Concavity in a coupling for hard-core bosons on a triangle with a tail

The bonds ⟨ij⟩ are 1–2, 1–3, 2–3, 3–4. N bosons, at most one to a site, have H = Σ [V nᵢnⱼ − t(bᵢ†bⱼ + bⱼ†bᵢ)]. Bound the lowest eigenvalue E(V) over the whole range given, and at its midpoint the ground-state mean O of dH/dV, which is Σ nᵢnⱼ.
  (a) N = 2; t = 2; −2 ≤ V ≤ 0
  (b) N = 2; t = 1; −5 ≤ V ≤ −3
  (c) N = 2; t = 1 on 1–2, 3–4 and 2 elsewhere; 7 ≤ V ≤ 9

Bounds are rounded outwards (lower ones down, upper ones up). Percentages come from the rounded numbers as printed.

(a) No off-diagonal element is positive, so by Perron–Frobenius some ground state is nonnegative and has every symmetry. Up to the site permutation (1 2), the amplitudes (with their weights) are ψ₁ on 1100 (1), ψ₂ on 1010 (2), ψ₃ on 1001 (2), ψ₄ on 0011 (1). The weight w counts the configurations that share an amplitude. H is symmetric for the squared norm Σ wψ², and ⟨H⟩ = Σ wψ(Hψ)/Σ wψ². On the amplitudes, H acts as
  (Hψ)₁ = Vψ₁ − 4ψ₂
  (Hψ)₂ = −2ψ₁ + (−2 + V)ψ₂ − 2ψ₃
  (Hψ)₃ = −2ψ₂ − 2ψ₃ − 2ψ₄
  (Hψ)₄ = −4ψ₃ + Vψ₄

For any positive ψ, the lowest level is a weighted average of the entry-by-entry ratios Hψ/ψ, as the overlap of ψ with that nonnegative ground state shows. So the least ratio is a lower bound (Barta). Barta's bound at the two ends:
  at V = −2, ψ = (37, 45, 28, 23) gives Hψ = (−254, −310, −192, −158) and E ≥ −62/9 ≥ −6.89
  at V = 0, ψ = (41, 56, 56, 41) gives Hψ = (−224, −306, −306, −224) and E ≥ −153/28 ≥ −5.47
A minimum of linear functions is concave, so in between E lies above the chord through these bounds: E ≥ −5.47 + 0.71V.

The trial state (10, 13, 10, 8) gives
  E ≤ [−520 − 1716 − 1240 − 320 + (100 + 338 + 64)V]/(100 + 338 + 200 + 64) = (−3796 + 502V)/702,
so −6.180 ≤ E(−1) ≤ −6.12. The midpoint's ground state is a trial state at both ends, so E(midpoint ± s) ≤ E(midpoint) ± sO. Thus (−5.47 + 6.12) ≤ O ≤ (−6.12 + 6.89), or 0.650 ≤ O ≤ 0.770. Numerically (uncertified) E(−1) ≈ −6.123 and O ≈ 0.710, so the range is 17% of |O|.

(b) Now
  (Hψ)₁ = Vψ₁ − 2ψ₂
  (Hψ)₂ = −ψ₁ + (−1 + V)ψ₂ − ψ₃
  (Hψ)₃ = −ψ₂ − ψ₃ − ψ₄
  (Hψ)₄ = −2ψ₃ + Vψ₄

Barta's bound at the two ends:
  at V = −5, ψ = (48, 51, 10, 10) gives Hψ = (−342, −364, −71, −70) and E ≥ −364/51 ≥ −7.14
  at V = −3, ψ = (47, 52, 16, 15) gives Hψ = (−245, −271, −83, −77) and E ≥ −245/47 ≥ −5.22
The chord gives E ≥ −2.34 + 0.96V.

The trial state (12, 13, 3, 3) gives
  E ≤ [−312 − 728 − 114 − 18 + (144 + 338 + 9)V]/(144 + 338 + 18 + 9) = (−1172 + 491V)/509,
so −6.180 ≤ E(−4) ≤ −6.16. The ends then give (−5.22 + 6.16) ≤ O ≤ (−6.16 + 7.14), or 0.940 ≤ O ≤ 0.980. Numerically E(−4) ≈ −6.161 and O ≈ 0.963, so the range is 4.2% of |O|.

(c) Now
  (Hψ)₁ = Vψ₁ − 4ψ₂
  (Hψ)₂ = −2ψ₁ + (−1 + V)ψ₂ − ψ₃
  (Hψ)₃ = −ψ₂ − ψ₃ − 2ψ₄
  (Hψ)₄ = −4ψ₃ + Vψ₄

Barta's bound at the two ends:
  at V = 7, ψ = (4, 8, 56, 25) gives Hψ = (−4, −16, −114, −49) and E ≥ −57/28 ≥ −2.04
  at V = 9, ψ = (2, 4, 35, 13) gives Hψ = (2, −7, −65, −23) and E ≥ −13/7 ≥ −1.86
The chord gives E ≥ −2.67 + 0.09V.

The trial state (1, 2, 15, 6) gives
  E ≤ [−8 − 76 − 870 − 360 + (1 + 8 + 36)V]/(1 + 8 + 450 + 36) = (−1314 + 45V)/495,
so −1.950 ≤ E(8) ≤ −1.92. The ends then give (−1.86 + 1.92) ≤ O ≤ (−1.92 + 2.04), or 0.060 ≤ O ≤ 0.120. Numerically E(8) ≈ −1.929 and O ≈ 0.089, so the range is 67% of |O|.